Which operators carry a lower bound: 7 electrons in 6 orbitals of the aminomethyl radical with its H3–C–N–H5 dihedral at 90°

The aminomethyl radical (CH₄N, SMILES [CH2]N), turned about its C–N bond so that the dihedral H3–C–N–H5 is 90° (from 41°). Bond lengths in Å: C–N 1.39; N–H5 1.01. We keep 7 electrons in 6 localized ROHF/def2-SVP orbitals of the doublet, and freeze the other 10. Filled in the mean field: 1 = σ(C–N), 2 = σ(N–H5), 3 = sp(N). Half filled: 4 = p(C). Empty: 5 = σ*(N–H5), 6 = σ*(C–N).

Let a_p and b_p remove an up and a down electron from orbital p, and E_pq = a_p†a_q + b_p†b_q. Then H = Σ h_pq E_pq + ½ Σ (pq|rs) (E_pq E_rs − δ_qr E_ps) is defined by these rounded integrals, with h_pq = h_qp and (pq|rs) = (qp|rs) = (rs|pq). Any others are set to zero. That can drop small repulsion integrals, apart from their mean field, which we add to h. With that and the rounding, this H is only a model of the active space. Energies are in millihartree.
h11 = −4074, h22 = −3789, h33 = −3482, h44 = −2474, h55 = −2715, h66 = −2865, h12 = −191, h13 = −87, h14 = 24, h15 = −56, h16 = 408, h23 = −91, h24 = 64, h25 = −547, h26 = 63, h34 = −140, h35 = −1, h36 = 50, h45 = −9, h46 = −102, h56 = 3
(11|11) = 783, (11|22) = 480, (11|33) = 541, (11|44) = 458, (11|55) = 457, (11|66) = 691, (22|22) = 753, (22|33) = 524, (22|44) = 309, (22|55) = 672, (22|66) = 457, (33|33) = 655, (33|44) = 337, (33|55) = 496, (33|66) = 513, (44|44) = 528, (44|55) = 292, (44|66) = 478, (55|55) = 661, (55|66) = 438, (66|66) = 674
(12|12) = 24, (13|13) = 46, (14|14) = 23, (15|15) = 20, (16|16) = 163, (23|23) = 40, (24|24) = 16, (25|25) = 164, (26|26) = 21, (34|34) = 37, (35|35) = 26, (36|36) = 28, (46|46) = 31, (56|56) = 20
(11|12) = 17, (11|14) = −16, (11|16) = −50, (11|23) = −19, (11|25) = 120, (11|26) = −28, (11|35) = −17, (11|36) = −26, (11|45) = −15, (11|46) = 17, (22|12) = 29, (22|13) = −13, (22|15) = 28, (22|16) = −113, (22|23) = 26, (22|24) = −60, (22|25) = 55, (22|34) = 56, (22|35) = 17, (22|36) = 12, (22|45) = 19, (22|46) = 27, (33|13) = 36, (33|14) = −12, (33|16) = −119, (33|23) = 33, (33|24) = −10, (33|25) = 131, (33|34) = 80, (33|36) = −19, (33|46) = 14, (33|56) = 22, (44|14) = 16, (44|16) = 76, (44|23) = −15, (44|24) = 27, (44|25) = 34, (44|26) = −18, (44|34) = −52, (44|36) = −14, (44|45) = −24, (55|12) = 18, (55|15) = 21, (55|16) = −113, (55|23) = 20, (55|24) = −53, (55|25) = 22, (55|34) = 54, (55|35) = 12, (55|45) = 24, (55|46) = 23, (66|14) = −13, (66|16) = −21, (66|23) = −10, (66|24) = 10, (66|25) = 117, (66|26) = −21, (66|36) = −21, (66|45) = −19
(12|13) = −10, (12|15) = 18, (12|16) = −11, (12|26) = −16, (12|46) = 11, (12|56) = −17, (13|16) = −12, (13|23) = 11, (13|36) = −23, (13|46) = −17, (14|16) = 14, (14|25) = −11, (14|46) = 19, (15|26) = −14, (15|56) = −18, (16|24) = 24, (16|25) = −57, (16|34) = −53, (16|46) = −14, (23|34) = 11, (23|35) = 25, (24|34) = −11, (25|34) = 25, (25|45) = −24, (26|56) = 17

E₀ is the lowest energy of this finite-basis H for 7 electrons with total spin 1/2. ⟨H⟩ is linear in the moments γ_pq = ⟨E_pq⟩ and Γ(pq|rs) = ⟨E_pq E_rs⟩ − δ_qr γ_ps, the spin-free one- and two-electron reduced density matrices (RDMs). As H is real, we can take the state to be real, with γ_pq = γ_qp and Γ(pq|rs) = Γ(rs|pq) = Γ(qp|sr). Minimizing ⟨H⟩ over all values of the moments that meet a chosen set of necessary conditions is a semidefinite program, and gives a lower bound (the variational 2-RDM method, or bootstrap).

Our operators are the excitations E_pq, the triplet excitations M_pq = √6 b_p†a_q, the singlet pairs S_pq = b_q a_p + b_p a_q, the triplet pairs T_pq = √6 a_q a_p, the hole pairs S† and T†, and c_p = √2 a_p and c†. The square roots only clear fractions. Averaging a state over all directions of its spin leaves γ and Γ unchanged, so we always do so, for trial states too. Then γ and Γ determine the averages of our operators' products. Normal ordering gives
⟨E_pq†E_rs⟩ = δ_pr γ_qs + Γ(qp|rs)
⟨M_pq†M_rs⟩ = 3δ_pr γ_qs − Γ(qp|rs) − 2Γ(qs|rp)
⟨S_pq†S_rs⟩ = Γ(pr|qs) + Γ(ps|qr)

The N-representability conditions that we impose are:
- Sum rules, two for the number of electrons and one for the total spin: R = Σ γ_pp − 7, R_pq = Σ_r Γ(pq|rr) − 6γ_pq and V = Σ Γ(pq|qp) + 12 are zero.
- Box bounds: 0 ≤ γ_pp ≤ 2, 0 ≤ Γ(pp|qq) ≤ 4, and any other γ is within ±1 and Γ within ±2.
- ⟨A†A⟩ ≥ 0 for each single operator A above.
- The square O†O has ⟨O†O⟩ ≥ 0 for every real combination O of the operators in a chosen basis, so that their moment matrix ⟨A†B⟩ is positive semidefinite. It has a block for each type of operator, and the constant 1 counts as type E. Complete blocks give the P (S, T), Q (S†, T†) and G (E, M) conditions.

This H is small enough to diagonalize, so we do that first. To make a trial state, we take the main kets of the exact lowest state, and optimize and round their amplitudes. This trial state, which we don't normalize, gives an upper bound. In its kets, pq creates the singlet pair a_p†b_q† + a_q†b_p†, pp creates a_p†b_p†, and a lone p creates a_p†.
ψ = 200|11 22 33 4⟩ − 17|11 33 55 4⟩ − 14|22 33 66 4⟩ + 7|11 22 44 3⟩ − 7|16 22 44 3⟩ − 4|11 33 55 2⟩ − 4|14 22 33 6⟩ − 3|11 22 55 4⟩ − 3|11 22 66 4⟩ + 3|11 25 44 3⟩ + 3|16 25 33 4⟩ − 2|11 33 66 4⟩ − 2|12 33 56 4⟩ − 2|16 22 33 4⟩ + 2|16 33 44 2⟩ + 2|22 33 44 6⟩ − 2|22 33 66 1⟩ − |12 33 55 4⟩ − |12 33 66 4⟩ − |22 33 55 4⟩ − |25 33 44 1⟩ + |33 55 66 4⟩
Its energy is U ≈ −14917.895, and its correlation energy, counted from its first ket, is 37. The orbitals hold 1.98, 1.98, 2.00, 1.00, 0.02 and 0.02 electrons. By the gap we mean U minus the lower bound, and by a gain or loss a rise or fall of the lower bound. We also use E₀ to judge our progress and decide when to stop.

We start with all 157 operators in the basis. The bound is then −14923.05, and the gap is 5.15. Adding the T1 and T2 conditions as well, ⟨O†O + OO†⟩ ≥ 0 for every cubic O, would leave 1.199. The question is which of our operators the bound needs, if we let the gap grow to a limit of about 16. Choices are made before rounding, and ties or very near ties are broken arbitrarily. Gains, losses and computed bounds follow from the rounded gaps, so a very small gain or loss shows as zero. Moments, matrix entries, weights and other diagnostics are each rounded from unrounded values, so they can disagree in the last digits, or show as zero when small. Numbers are computed in floating point unless they are called proved. Proved bounds are rounded outwards, and the windows between them come from the printed numbers, as do percentages. By the minimizer we mean the optimal moments, taken near their analytic centre if they aren't unique.

Leaving aside the smallest blocks:
block | operators | gap without it | gap with no other block
E | 37 | 109.1 | 62.2
M | 36 | 10.11 | 894
S | 21 | 7.06 | 5855
S† | 21 | 13.97 | 4827
T | 15 | 5.15 | 12454
T† | 15 | 6.09 | 12213

The dual solution is a certificate: it writes ⟨H⟩ as the bound plus nonnegative terms, such as weighted squares. A term's slack is its value in ψ, so the slacks add up to the gap and show where the bound, or ψ, falls short. In a tight certificate, an operator's square can therefore have a large weight only if the operator nearly annihilates ψ. A certificate's split into squares isn't unique, so squares that we quote in different places can come from different splits.

These are some of the certificate's main squares:
weight | operator | slack
525 | E16 − 0.3 E55 − 0.3 E22 + 1.41 + … | 0.6
447 | E25 + 0.13 E11 + 0.13 E66 − 0.58 + … | 0.3
151 | E22 + 0.99 E55 + 0.35 E32 − 2.46 + … | 0.4
124 | M16 − 0.16 M25 + 0.14 M31 − 0.08 M61 + … | 0.5
112 | E11 + 0.96 E66 − 0.28 E12 − 2.36 + … | 0.3
79 | S55 + 0.25 S66 − 0.09 S16 + 0.09 S22 + … | 0.2
56 | M55 + 0.7 M22 + 0.48 M25 + 0.13 M66 + … | 0.2
53 | S22† + 0.23 S11† + 0.22 S12† + 0.22 S35† + … | 0.05
20 | M25 + 0.27 M31 + 0.24 M35 − 0.2 M33 + … | 0.1
The sum E22 + E55 counts the electrons in σ(N–H5) and σ*(N–H5) together, and that number fluctuates much less than its parts: its variance is 0.0021 in ψ, against 0.033 for E55 alone.
The sum E11 + E66 counts the electrons in σ(C–N) and σ*(C–N) together, and that number fluctuates much less than its parts: its variance is 0.0017 in ψ, against 0.025 for E11 alone.
The sum E22 + E55 counts the electrons in σ(N–H5) and σ*(N–H5) together, and that number fluctuates much less than its parts: its variance is 0.0021 in ψ, against 0.032 for E22 alone.

Losses from leaving out sum rules instead: the R_pp → 0.04; the other R_pq → 0.00; the spin rules → 0.18; all but R → 0.37.

We first remove the whole of blocks T, c and c†, which leaves a gap of 5.15. We then try removing each operator in turn, and drop E44, M51, S15, S26, S35, S36, S56, S15†, S26†, T12†, T46† and T56†, which add little. That leaves a gap of 5.22. From here we remove one operator at a time. Removing an operator is like adding an infinite ε to its diagonal entry in the moment matrix. As ε grows, the bound falls at the rate Z, the operator's diagonal entry in the certificate's Gram matrix. But Z shrinks as other operators take over, at first over the range r = −Z/(dZ/dε). So Zr is a rough guide to the loss. It is usually too low, and far too low if the others can't take over fully. One extra solve gives Z and r for every operator, from the interior-point solver's Hessian on the central path at a barrier weight of gap/200. The first time, we try every removal by solving again. After that we try the four with the least Zr, five at random, and those that lost least when last tried. We take the one that loses least, and the tables show it with a random sample of the others that we tried.

Next we remove these, with the gap after each: S45 → 5.23; S25 → 5.24; M42 → 5.25; M43 → 5.26; M62 → 5.28; M23 → 5.29; M65 → 5.31; T23† → 5.32; M24 → 5.34; T45† → 5.36; S56† → 5.38; S13 → 5.40; M32 → 5.42; T13† → 5.45; S16 → 5.47; T14† → 5.50; M15 → 5.53; M53 → 5.55; M13 → 5.59.

With 99 operators left, the gap is 5.59. We try 12 removals, and show 8.
operator | Z | r | Zr | loss
E14 | 21 | 0.0094 | 0.20 | 0.52
M14 | 1.7 | 0.028 | 0.048 | 0.04
M26 | 2.4 | 0.021 | 0.050 | 0.08
M41 | 0.10 | 0.93 | 0.093 | 0.18
S14 | 0.20 | 0.39 | 0.078 | 0.06
S24 | 0.23 | 0.66 | 0.15 | 0.23
S34 | 0.080 | 0.59 | 0.047 | 0.03
S45† | 0.11 | 0.49 | 0.054 | 0.04
We remove S34, which takes a singlet pair from sp(N) and p(C).

Next we remove S45†, which leaves a gap of 5.66.

With 97 operators left, the gap is 5.66. We try 13 removals, and show 8.
operator | Z | r | Zr | loss
E54 | 0.43 | 0.90 | 0.39 | 0.61
M14 | 1.6 | 0.028 | 0.045 | 0.05
M21 | 1.3 | 0.041 | 0.053 | 0.04
M46 | 2.2 | 0.024 | 0.053 | 0.07
S23 | 0.036 | 1.7 | 0.061 | 0.06
S12† | 16 | 0.013 | 0.21 | 0.48
S22† | 56 | 0.012 | 0.67 | 3.22
T15† | 5.4 | 0.038 | 0.21 | 0.24
We remove M21, which moves an electron from σ(C–N) to σ(N–H5) and flips its spin.

Next we remove M14, which leaves a gap of 5.75.

With 95 operators left, the gap is 5.75. We try 10 removals, and show 8.
operator | Z | r | Zr | loss
E36 | 61 | 0.0094 | 0.57 | 0.95
M12 | 1.2 | 0.045 | 0.054 | 0.06
M35 | 3.1 | 0.016 | 0.050 | 0.05
M54 | 0.036 | 1.6 | 0.058 | 0.05
S33† | 62 | 0.053 | 3.3 | 4.14
S34† | 29 | 0.013 | 0.38 | 0.83
S66† | 0.45 | 1.4 | 0.63 | 1.24
T24† | 1.5 | 0.039 | 0.059 | 0.08
We remove M54, which moves an electron from p(C) to σ*(N–H5) and flips its spin.

Next we remove these, with the gap after each: M35 → 5.84; S14 → 5.89; S46 → 5.94.

With 91 operators left, the gap is 5.94. We try 11 removals, and show 8.
operator | Z | r | Zr | loss
E21 | 26 | 0.015 | 0.39 | 2.75
M12 | 1.3 | 0.046 | 0.060 | 0.07
M26 | 2.5 | 0.022 | 0.055 | 0.10
M31 | 4.9 | 0.011 | 0.054 | 0.06
M33 | 2.1 | 0.026 | 0.055 | 0.05
S23 | 0.036 | 1.7 | 0.061 | 0.05
S35† | 13 | 0.0092 | 0.12 | 0.16
T24† | 1.5 | 0.036 | 0.054 | 0.07
We remove S23, which takes a singlet pair from σ(N–H5) and sp(N).

Next we remove M31, which leaves a gap of 6.05.

With 89 operators left, the gap is 6.05. We try 9 removals, and show 6.
operator | Z | r | Zr | loss
E52 | 5.5 | 1.8 | 10 | 17.74
M26 | 2.5 | 0.022 | 0.055 | 0.09
M33 | 2.0 | 0.028 | 0.056 | 0.06
S11 | 0.19 | 1.6 | 0.30 | 0.68
S12 | 0.042 | 1.6 | 0.067 | 0.06
T24† | 1.5 | 0.037 | 0.056 | 0.07
We remove S12, which takes a singlet pair from σ(C–N) and σ(N–H5).

Next we remove M33, which leaves a gap of 6.17.

With 87 operators left, the gap is 6.17. We try 10 removals, and show 7.
operator | Z | r | Zr | loss
E32 | 21 | 0.010 | 0.21 | 0.23
M12 | 1.3 | 0.046 | 0.060 | 0.05
M45 | 1.2 | 0.053 | 0.064 | 0.08
S24 | 0.27 | 0.78 | 0.21 | 0.32
S55† | 0.75 | 1.2 | 0.90 | 1.65
T24† | 1.5 | 0.038 | 0.057 | 0.07
T34† | 12 | 0.0059 | 0.071 | 0.07
We remove M12, which moves an electron from σ(N–H5) to σ(C–N) and flips its spin.
The new minimizer has Γ(66|66) = 0.017 (0.011 in ψ). For A = M66, B = M11, C = M12 and D = M46,
⟨A†A⟩ = 3γ66 − 3Γ(66|66) = 0.00976
⟨A†B⟩ = −Γ(11|66) − 2Γ(16|61) = −0.01379, ⟨B†B⟩ = 3γ11 − 3Γ(11|11) = 0.0221
⟨A†C⟩ = −Γ(12|66) − 2Γ(16|62) = 0.0048, ⟨B†C⟩ = 3γ12 − 3Γ(11|12) = 0.0049, ⟨C†C⟩ = 3γ22 − 2Γ(11|22) − Γ(12|21) = 0.047
⟨A†D⟩ = −3Γ(46|66) = −0.0039, ⟨B†D⟩ = −Γ(11|46) − 2Γ(14|61) = 0.0004, ⟨C†D⟩ = −Γ(12|64) − 2Γ(14|62) = 0.001, ⟨D†D⟩ = 3γ66 − 2Γ(44|66) − Γ(46|64) = 0.034
So O = A + 0.6B − 0.2C + 0.1D has ⟨O†O⟩ = −0.00048, against 0.0082 in ψ.

Next we remove these, with the gap after each: T34† → 6.29; T24† → 6.35; M46 → 6.42; S46† → 6.50.

With 82 operators left, the gap is 6.50. We try 9 removals, and show 8.
operator | Z | r | Zr | loss
E13 | 8.3 | 0.015 | 0.12 | 0.15
E16 | 471 | 0.15 | 71 | 146.4
E23 | 7.4 | 0.015 | 0.11 | 0.18
M26 | 2.5 | 0.025 | 0.063 | 0.11
M34 | 3.3 | 0.025 | 0.083 | 0.10
M45 | 1.2 | 0.056 | 0.067 | 0.10
S44 | 3.1 | 0.090 | 0.28 | 1.07
S13† | 28 | 0.011 | 0.31 | 0.35
We remove M34, which moves an electron from p(C) to sp(N) and flips its spin.
The new minimizer has Γ(11|34) = −0.11 (−0.07 in ψ; coefficient 0 in ⟨H⟩) and Γ(25|25) = −0.183 (−0.167 in ψ; coefficient 164 in ⟨H⟩, counting every term with this moment). For A = M25, B = M34, C = M11 and D = M52,
⟨A†A⟩ = 3γ55 − 2Γ(22|55) − Γ(25|52) = 0.0552
⟨A†B⟩ = −2Γ(23|45) − Γ(25|43) = −0.0056, ⟨B†B⟩ = 3γ44 − 2Γ(33|44) − Γ(34|43) = 0.0191
⟨A†C⟩ = −Γ(11|25) − 2Γ(12|51) = 0.0037, ⟨B†C⟩ = −Γ(11|34) − 2Γ(13|41) = 0.0130, ⟨C†C⟩ = 3γ11 − 3Γ(11|11) = 0.023
⟨A†D⟩ = −3Γ(25|25) = 0.548, ⟨B†D⟩ = −2Γ(24|35) − Γ(25|34) = 0.035, ⟨C†D⟩ = −Γ(11|25) − 2Γ(12|51) = 0.004, ⟨D†D⟩ = 3γ22 − 2Γ(22|55) − Γ(25|52) = 5.92
So O = A + 0.7B − 0.5C − 0.1D has ⟨O†O⟩ = −0.0052, against 0.013 in ψ.

Next we remove these, with the gap after each: M45 → 6.69; M26 → 6.81.

With 79 operators left, the gap is 6.81. We try 12 removals, and show 6.
operator | Z | r | Zr | loss
E23 | 6.0 | 0.015 | 0.090 | 0.14
E26 | 77 | 0.013 | 1.0 | 9.74
E61 | 5.4 | 2.0 | 11 | 18.74
S33† | 64 | 0.066 | 4.2 | 4.48
S35† | 20 | 0.012 | 0.24 | 0.24
T35† | 6.2 | 0.045 | 0.28 | 0.42
We remove E23, which moves an electron from sp(N) to σ(N–H5).
The new minimizer has Γ(23|23) = 0.0063 (0.0028 in ψ; coefficient 40 in ⟨H⟩) and Γ(23|63) = 0.007 (0.000 in ψ; coefficient 0 in ⟨H⟩). For A = E32, B = E23, C = E36 and D = E42,
⟨A†A⟩ = γ22 + Γ(23|32) = 0.0050
⟨A†B⟩ = Γ(23|23) = 0.0063, ⟨B†B⟩ = γ33 + Γ(23|32) = 0.0167
⟨A†C⟩ = γ26 + Γ(23|36) = 0.0018, ⟨B†C⟩ = Γ(23|63) = 0.0068, ⟨C†C⟩ = γ66 + Γ(36|63) = 0.0048
⟨A†D⟩ = Γ(23|42) = 0.057, ⟨B†D⟩ = Γ(23|24) = 0.000, ⟨C†D⟩ = Γ(24|36) = 0.017, ⟨D†D⟩ = γ22 + Γ(24|42) = 0.98
So O = A − 0.5B + 0.5C − 0.07D has ⟨O†O⟩ = −0.0019, against 0.0067 in ψ.

Next we remove these, with the gap after each: T36† → 7.12; M64 → 7.32.

With 76 operators left, the gap is 7.32. We try 10 removals, and show 8.
operator | Z | r | Zr | loss
1 | 3460 | 0.00092 | 3.2 | 112.6
E32 | 18 | 0.010 | 0.18 | 0.24
E63 | 0.13 | 1.4 | 0.18 | 0.25
M25 | 34 | 0.011 | 0.37 | 1.30
M52 | 0.44 | 1.2 | 0.53 | 1.76
S25† | 23 | 0.0073 | 0.17 | 9.95
S34† | 29 | 0.018 | 0.52 | 1.26
T15† | 8.9 | 0.049 | 0.44 | 0.76
We remove E32, which moves an electron from σ(N–H5) to sp(N).
The new minimizer has Γ(23|42) = 0.066 (0.034 in ψ; coefficient 0 in ⟨H⟩) and Γ(23|45) = −0.006 (−0.003 in ψ; coefficient 0 in ⟨H⟩). For A = E32, B = E45 and C = E42,
⟨A†A⟩ = γ22 + Γ(23|32) = 0.0004
⟨A†B⟩ = Γ(23|45) = −0.006, ⟨B†B⟩ = γ55 + Γ(45|54) = 0.010
⟨A†C⟩ = Γ(23|42) = 0.066, ⟨B†C⟩ = γ25 + Γ(24|45) = −0.01, ⟨C†C⟩ = γ22 + Γ(24|42) = 0.98
So O = A + 0.3B − 0.06C has ⟨O†O⟩ = −0.0063, against 0.0034 in ψ.

With 75 operators left, the gap is 7.56. We try 16 removals, and show 8.
operator | Z | r | Zr | loss
E11 | 144 | 0.010 | 1.4 | 114.8
E13 | 11 | 0.018 | 0.20 | 0.33
E63 | 0.13 | 1.4 | 0.18 | 0.26
M36 | 34 | 0.032 | 1.1 | 0.91
M63 | 0.045 | 4.0 | 0.18 | 0.38
S24 | 0.28 | 0.81 | 0.23 | 0.35
S13† | 28 | 0.016 | 0.45 | 80.3
S24† | 14 | 0.014 | 0.20 | 42.5
We remove E63, which moves an electron from sp(N) to σ*(C–N).
The new minimizer has Γ(36|36) = −0.08 (−0.03 in ψ; coefficient 28 in ⟨H⟩) and Γ(14|63) = −0.003 (0.001 in ψ; coefficient 0 in ⟨H⟩). For A = E36, B = E26, C = E14 and D = E63,
⟨A†A⟩ = γ66 + Γ(36|63) = 0.0059
⟨A†B⟩ = Γ(26|63) = 0.00122, ⟨B†B⟩ = γ66 + Γ(26|62) = 0.0031
⟨A†C⟩ = Γ(14|63) = −0.0030, ⟨B†C⟩ = Γ(14|62) = 0.0015, ⟨C†C⟩ = γ44 + Γ(14|41) = 0.0113
⟨A†D⟩ = Γ(36|36) = −0.078, ⟨B†D⟩ = Γ(26|36) = 0.022, ⟨C†D⟩ = Γ(14|36) = −0.035, ⟨D†D⟩ = γ33 + Γ(36|63) = 1.97
So O = A − 0.8B + 0.5C + 0.06D has ⟨O†O⟩ = −0.0019, against 0.0070 in ψ.

Next we remove these, with the gap after each: S24 → 8.17; E13 → 8.51; T26† → 8.85; E62 → 9.07; M56 → 9.42; M41 → 9.78; M63 → 10.09; M36 → 10.63.

With 66 operators left, the gap is 10.63. We try 11 removals, and show 6.
operator | Z | r | Zr | loss
E15 | 84 | 0.021 | 1.8 | 15.26
E46 | 70 | 0.073 | 5.1 | 36.0
E53 | 0.18 | 1.6 | 0.29 | 0.44
M66 | 33 | 0.065 | 2.1 | 0.97
S24† | 16 | 0.015 | 0.24 | 64.5
S33† | 78 | 0.14 | 11 | 563
We remove E53, which moves an electron from sp(N) to σ*(N–H5).

With 65 operators left, the gap is 11.07. We try 12 removals, and show 8.
operator | Z | r | Zr | loss
E26 | 71 | 0.019 | 1.3 | 161.9
E51 | 0.17 | 2.5 | 0.43 | 0.74
M22 | 15 | 0.018 | 0.27 | 0.67
S11 | 0.28 | 1.5 | 0.42 | 0.78
S55 | 38 | 0.021 | 0.80 | 1.20
S23† | 82 | 0.064 | 5.2 | 364
S24† | 17 | 0.015 | 0.26 | 64.4
S25† | 25 | 0.0093 | 0.23 | 107.6
We remove M22, which flips the spin in σ(N–H5). That makes M25 matter more: its loss rises from 2.15 to 3.48.
The new minimizer has Γ(55|55) = 0.024 (0.016 in ψ) and Γ(25|52) = 0.0040 (0.0008 in ψ; coefficient 164 in ⟨H⟩). For A = M55 and B = M22,
⟨A†A⟩ = 3γ55 − 3Γ(55|55) = 0.000
⟨A†B⟩ = −Γ(22|55) − 2Γ(25|52) = −0.012, ⟨B†B⟩ = 3γ22 − 3Γ(22|22) = 0.005
So O = A + 0.8B has ⟨O†O⟩ = −0.016, against 0.0035 in ψ.

Next we remove M55, which leaves a gap of 11.87.

With 63 operators left, the gap is 11.87. We try 11 removals, and show 5.
operator | Z | r | Zr | loss
E51 | 0.20 | 2.4 | 0.48 | 0.98
M11 | 19 | 0.028 | 0.53 | 0.88
S44 | 2.2 | 0.15 | 0.33 | 0.77
S11† | 41 | 0.017 | 0.70 | 84.2
S24† | 19 | 0.014 | 0.27 | 64.4
We remove S44, which takes a singlet pair from p(C). That makes S66† matter more: its loss rises from 2.58 to 3.85.
The new minimizer has Γ(46|46) = −0.068 (0.00 in ψ; coefficient 31 in ⟨H⟩), Γ(44|44) = 0.03 and Γ(66|66) = 0.02. For O = S66 + 0.9 S44,
⟨O†O⟩ = 2Γ(66|66) + 1.62Γ(44|44) + 3.6Γ(46|46) = 0.040 + 0.049 − 0.245 = −0.156, against 0.035 in ψ.

Next we remove these, with the gap after each: M44 → 13.17; M66 → 13.94; M11 → 14.00.

With 59 operators left, the gap is 14.00. We try 10 removals, and show 5.
operator | Z | r | Zr | loss
E51 | 0.21 | 2.4 | 0.50 | 0.91
S11 | 0.21 | 1.8 | 0.38 | 0.79
S24† | 21 | 0.017 | 0.36 | 64.5
S25† | 20 | 0.014 | 0.28 | 107.8
S36† | 31 | 0.048 | 1.5 | 1.29
We remove S11, which takes a singlet pair from σ(C–N). That makes S66† matter more: its loss rises from 4.05 to 6.30.
The new minimizer has Γ(15|15) = −0.071 (−0.01 in ψ; coefficient 20 in ⟨H⟩), Γ(26|26) = −0.060 (−0.02 in ψ; coefficient 21 in ⟨H⟩), Γ(25|25) = −0.198 (−0.167 in ψ; coefficient 164 in ⟨H⟩), Γ(11|11) = 1.97, Γ(12|12) = 0.01, Γ(16|16) = −0.172, Γ(22|22) = 1.97, Γ(55|55) = 0.0264, Γ(56|56) = 0.0024 and Γ(66|66) = 0.0250. For O = S55 + 0.8 S66 + 0.11 S11 + 0.1 S22,
⟨O†O⟩ = 2Γ(55|55) + 1.28Γ(66|66) + 0.0242Γ(11|11) + 0.02Γ(22|22) + 3.2Γ(56|56) + 0.44Γ(15|15) + 0.4Γ(25|25) + 0.352Γ(16|16) + 0.32Γ(26|26) + 0.044Γ(12|12) = 0.1719 (diagonal) − 0.1821 (cross terms) = −0.0102, against 0.015 in ψ.

Next we remove these, with the gap after each: S66 → 15.47; S22 → 15.52; S33 → 15.52; S55 → 15.52.

Every removal that we try now would take the gap past our limit, so we stop. A check of all the removals shows that the cheapest, of T16†, would raise it to 16.29. We end with these 54 operators, for which the bound is −14933.42 and the gap is 15.52:
Block E: all but E13, E23, E32, E44, E53, E62 and E63
Block M: M16, M25, M52, M61
Block S†: all but S15†, S26†, S45†, S46† and S56†
Block T†: T15†, T16†, T25†, T35†

Losses don't add. Two operators that can stand in for each other lose more together than the sum, and two that need each other lose less. We try a random 40 of the 975 pairs that share an orbital or a block. These are the three that lose most relative to the sum, the two that lose least, and three more at random:
A | B | without A | without B | without both
E11 | S16† | 451 | 97.5 | 1203
E26 | E56 | 293 | 110.2 | 337
E31 | S36† | 53.4 | 1.13 | 330
E52 | E56 | 20.5 | 110.2 | 132.1
E52 | E61 | 20.5 | 22.3 | 167.6
S12† | S36† | 81.3 | 1.13 | 82.3
S13† | S24† | 86.5 | 64.7 | 131.6
S13† | S33† | 86.5 | 733 | 819

The sum-of-squares certificate for the conditions that we chose, rounded to rational numbers and verified in exact arithmetic, proves E₀ ≥ −14933.42. These are some of its main squares:
weight | operator | slack
456 | E16 − 0.37 E55 − 0.37 E22 + 1.79 + … | 1.6
384 | E25 + 0.15 E66 + 0.15 E11 − 0.33 + … | 0.8
163 | E55 + 0.85 E22 − 0.41 E21 − 1.78 + … | 1.1
98 | M16 − 0.29 M25 − 0.09 M61 + 0.04 M52 | 0.3
66 | S22† + 0.35 S11† + 0.26 S12† − 0.19 S24† + … | 0.6
63 | M25 − 0.1 M52 + … | 0.2
Since E16 puts an electron into the nearly full σ(C–N), it nearly annihilates ψ, and its square averages to only 0.018 there.

With the trial state, we have proved −14933.42 ≤ E₀ ≤ −14917.89, a window of 15.53, or 42% of ψ's correlation energy. Our earlier diagonalization gave E₀ ≈ −14918.64, so the lower bound is off by 14.78 and the upper by 0.75.